Bounds on the lowest ²A₁ and ⁴B₂ levels of HeH₅⁴⁺ (centred pentagon, R = 2 bohr)

Three electrons move in the continuum around fixed nuclei: He, H(2), H(3), H(4) and H(5) go round a regular pentagon, at a distance R from H(1) at its centre, where R = 2. In atomic units Ĥ = h₁ + h₂ + h₃ + 1/r₁₂ + 1/r₁₃ + 1/r₂₃, with h = −∇²/2 − 1/r_H(1) − 2/r_He − 1/r_H(2) − 1/r_H(3) − 1/r_H(4) − 1/r_H(5). Energies omit the nuclear repulsion, 4·1/2 + 2/2 + 3·1/2.3511 + 2·2/2.3511 + 3·1/3.8042 + 2·2/3.8042 ≈ 7.817. The point group is C2v, with H(1) at (0, 0, −0.29), He at (0, 0, 1.71), H(2) at (0, 1.90, 0.33) and H(3) at (0, 1.18, −1.90) and the others placed by symmetry. In each of the sectors ²A₁ (totally symmetric) and ⁴B₂ (transforming like y), the levels are E₀ ≤ E₁ ≤ …, with each multiplet counted once. Enclose E₀.

Bounds are rounded outwards (lower ones and ρ down, upper ones up). Percentage gaps come from the printed numbers.

The simplest bound unites the centres. With the hydrogen-like g_A = −∇²/2 − 7/r_A, h = (1/7)g_H(1) + (2/7)g_He + (1/7)g_H(2) + (1/7)g_H(3) + (1/7)g_H(4) + (1/7)g_H(5), so dropping the repulsion and filling each g's shells gives at least −55.125 for doublets (1s² 2s) and −36.75 for quartets (1s 2s 2p). The states of h below −1.23 are counted by the eigenvalues above 1 of its Birman–Schwinger kernel. Expanding that in 1710 Sturmians, with a bound on the rest, shows that eigenvalue number 24 is at most 0.98, so there are only 23: 10×a₁ + 6×b₂ + 5×b₁ + 2×a₂. Gaussian orbitals |i⟩ approximate those, and b₁ + 4×a₁ + a₂ + 2×b₂ more allow for correlation. Bounds on their residuals prove h ≥ Σ eᵢ|i⟩⟨i| − 1.23(1 − P), where P projects on all 31. These are the main ones used below, with their radius about the centre of charge, their mean inverse distance from each kind of centre (which shows where they sit) and their e:

orbital | √⟨r²⟩ | ⟨1/r_H(1)⟩ | ⟨1/r_He⟩ | ⟨1/r_H(2)⟩ | ⟨1/r_H(3)⟩ | e
1a₁ | 1.72 | 0.62 | 1.79 | 0.46 | 0.29 | −3.956
2a₁ | 1.53 | 1.09 | 0.71 | 0.49 | 0.52 | −3.299
1b₂ | 1.98 | 0.58 | 0.46 | 0.70 | 0.42 | −2.826
3a₁ | 2.19 | 0.59 | 0.48 | 0.46 | 0.69 | −2.551
4a₁ | 2.3 | 0.74 | 0.42 | 0.67 | 0.40 | −2.355
1b₁ | 2.0 | 0.59 | 0.52 | 0.43 | 0.36 | −2.338
2b₂ | 2.4 | 0.49 | 0.39 | 0.43 | 0.70 | −2.277
1a₂ | 2.6 | 0.44 | 0.37 | 0.43 | 0.34 | −1.783

Without repulsion a configuration has its bare energy, the sum of its e. Bazley's projection restores part of the repulsion: by Cauchy–Schwarz, 1/r₁₂ is at least the operator that is (Q r₁₂ Q)⁻¹ on a set Q of orbital pairs and 0 elsewhere. One use of it is to split Ĥ into pairs, as half the sum of hᵢ + hⱼ + 2/rᵢⱼ. Each term is then above −6.414 (³A₁) as a triplet and −6.525 (¹A₁) as a singlet. That gives (3/4)(−6.414 − 6.525) ≥ −9.705 for doublets, which have on average 3/2 pairs of each kind, and (3/2)(−6.414) ≥ −9.621 for quartets, whose three pairs are all triplets. With the three projected repulsions kept together, a state with an electron outside P is only known to lie above the other two electrons' bound plus that electron's −1.23. That is a ceiling on the bounds, at −7.085 − 1.23 = −8.315 for doublets and −6.817 − 1.23 = −8.047 for quartets. With all pairs in Q, the sectors with the lowest bounds are:

sector | lowest configuration | bare | configurations | E₀ ≥
²A₁ | (1a₁)² 2a₁ | −3.956 − 3.956 − 3.299 = −11.211 | 2724 | −9.399
²B₂ | (1a₁)² 1b₂ | −3.956 − 3.956 − 2.826 = −10.738 | 2600 | −9.064
²B₁ | (1a₁)² 1b₁ | −3.956 − 3.956 − 2.338 = −10.250 | 2356 | −8.551
²A₂ | (1a₁)² 1a₂ | −3.956 − 3.956 − 1.783 = −9.695 | 2240 | ceiling
⁴B₂ | 1a₁ 2a₁ 1b₂ | −3.956 − 3.299 − 2.826 = −10.081 | 1180 | −8.821
⁴A₁ | 1a₁ 2a₁ 3a₁ | −3.956 − 3.299 − 2.551 = −9.806 | 1152 | −8.589
⁴B₁ | 1a₁ 2a₁ 1b₁ | −3.956 − 3.299 − 2.338 = −9.593 | 1088 | −8.298
⁴A₂ | 1a₁ 1b₂ 1b₁ | −3.956 − 2.826 − 2.338 = −9.120 | 1075 | ceiling

The next bare energies in ²A₁ are 1a₁ (2a₁)² at −10.554, (1a₁)² 3a₁ at −10.463 and (1a₁)² 4a₁ at −10.267. The next bare energies in ⁴B₂ are 1a₁ 2a₁ 2b₂ at −9.532, 1a₁ 1b₂ 3a₁ at −9.333 and 1a₁ 1b₂ 4a₁ at −9.137. With Q limited to pairs of the lowest orbitals (63 s in all), the ceiling and the first two levels' bounds are:

orbitals | ²A₁ ceiling | E₀ ≥ | E₁ ≥ | ⁴B₂ ceiling | E₀ ≥ | E₁ ≥
2 | −8.366 | −9.688 | −9.610 | −8.075 | −9.672 | −9.335
3 | −8.364 | −9.686 | −9.490 | −8.075 | −9.123 | −8.937
4 | −8.361 | −9.487 | −9.482 | −8.065 | −9.113 | −8.877
6 | −8.354 | −9.473 | −9.093 | −8.061 | −9.109 | −8.868
9 | −8.343 | −9.458 | −9.081 | −8.058 | −8.854 | −8.590
13 | −8.339 | −9.445 | −9.060 | −8.054 | −8.844 | −8.438
23 | −8.335 | −9.436 | −9.052 | −8.052 | −8.833 | −8.352
27 | −8.323 | −9.416 | −9.035 | −8.049 | −8.828 | −8.347
31 | −8.315 | −9.399 | −9.024 | −8.047 | −8.821 | −8.338

For a normalized ψ of K symmetrized correlated Gaussians, λ = ⟨Ĥ⟩ is an upper bound and r = (Ĥ − λ)ψ is the residual. If λ < ρ ≤ E₁, then (Ĥ − E₀)(Ĥ − ρ) ≥ 0, which gives Temple's E₀ ≥ λ − ‖r‖²/(ρ − λ). Even with half its kinetic energy, h is certified to stay above −7.5. So with T the electrons' kinetic energy and any s > 0, Ĥ + c ≥ (T + s)/2 for c = 22.5 + s/2. Dividing the product by Ĥ + c discounts the residual's short wavelengths, and gives the weighted bound E₀ ≥ λ − μ(ρ + c)/(ρ − λ) for a certified μ ≥ 2⟨r|(T + s)⁻¹|r⟩. Both norms are rounded up far enough to cover the rounding of λ.

²A₁ has ρ = −9.024, s = 5 and c = 25:

K | λ | ‖r‖² | μ | Temple's bound | weighted bound | seconds
2 | −9.070 | 6.68 | 0.237 | −154.3 | −91.382 | 0.3
4 | −9.152 | 5.17 | 0.144 | −49.6 | −27.125 | 0.6
8 | −9.233 | 4.57 | 0.103 | −31.1 | −17.107 | 1.5
16 | −9.276 | 3.52 | 0.0596 | −23.3 | −13.055 | 3.7
32 | −9.305 | 2.24 | 0.0261 | −17.28 | −10.789 | 9.6
64 | −9.317 | 1.69 | 0.0110 | −15.09 | −9.917 | 35
128 | −9.322 | 0.808 | 0.00380 | −12.04 | −9.526 | 130

In the last row ρ − λ = 0.298, so the weighted bound subtracts 0.00380·15.976/0.298 ≤ 0.204.

⁴B₂ has ρ = −8.338, s = 5 and c = 25:

K | λ | ‖r‖² | μ | Temple's bound | weighted bound | seconds
2 | −8.565 | 5.57 | 0.226 | −33.2 | −25.154 | 0.3
4 | −8.657 | 5.43 | 0.175 | −25.7 | −17.798 | 0.6
8 | −8.738 | 3.37 | 0.0737 | −17.17 | −11.808 | 1.4
16 | −8.772 | 2.46 | 0.0368 | −14.45 | −10.185 | 2.9
32 | −8.791 | 1.89 | 0.0179 | −12.97 | −9.450 | 8.8
64 | −8.799 | 1.03 | 0.00635 | −11.04 | −9.029 | 35
128 | −8.8019 | 0.647 | 0.00218 | −10.20 | −8.8802 | 140

In the last row ρ − λ = 0.4639, so the weighted bound subtracts 0.00218·16.662/0.4639 ≤ 0.0783.

Here are the lower bounds together. In brackets is each one's gap to the best upper bound, relative to the ionization energy (the ion's ground energy, from a separate trial function, less this level's upper bound: −7.049 + 9.322 = 2.273 for ²A₁) and the mean electron repulsion (1.192 for ⁴B₂).

method | ²A₁ | ⁴B₂
united centres | −55.125 (2015%) | −36.75 (2345%)
bare | −11.211 (83%) | −10.081 (107%)
pairs | −9.705 (17%) | −9.621 (69%)
Bazley, 31 orbitals | −9.399 (3.4%) | −8.821 (1.6%)
Temple | −12.04 (120%) | −10.20 (117%)
weighted | −9.526 (9.0%) | −8.8802 (6.6%)
E₀ ∈ | [−9.399, −9.322] | [−8.821, −8.8019]

⁴B₂ − ²A₁ is in [0.501, 0.5971], and the first row whose bound on ⁴B₂ proves that order is "Bazley, 31 orbitals". Adding at least 7.817 for the centres puts ²A₁ above −1.582, at least 1.765 above separated ground-state He + H + H⁺ + H⁺ + H⁺ + H⁺ (at most −(2 − 5/16)² − 1/2 ≤ −3.347, by a screened 1s² trial function). Adding at least 7.817 for the centres puts ⁴B₂ above −1.004, at least 1.996 above separated ground-state He⁺ + H + H + H⁺ + H⁺ + H⁺ (−2 − 1/2 − 1/2 = −3). The lowest doublet is ²A₁, as the same methods give ²B₂ ≥ −9.064, ²B₁ ≥ −8.551 and at least −8.315 in every other sector. The lowest quartet is ⁴B₂, as the same methods give ⁴A₁ ≥ −8.589, ⁴B₁ ≥ −8.298 and at least −8.047 in every other sector. The last trial functions have these means, which are not bounds (Σ runs over the electrons or their pairs, and equivalent centres are averaged):

state | kinetic energy | r₁₂ | Σ1/rᵢⱼ | Σ1/r_H(1) | Σ1/r_He | Σ1/r_H(2) | Σ1/r_H(3)
²A₁ | 3.414 | 2.45 | 1.616 | 2.195 | 3.399 | 1.399 | 1.282
⁴B₂ | 3.564 | 2.83 | 1.192 | 2.058 | 2.820 | 1.598 | 1.332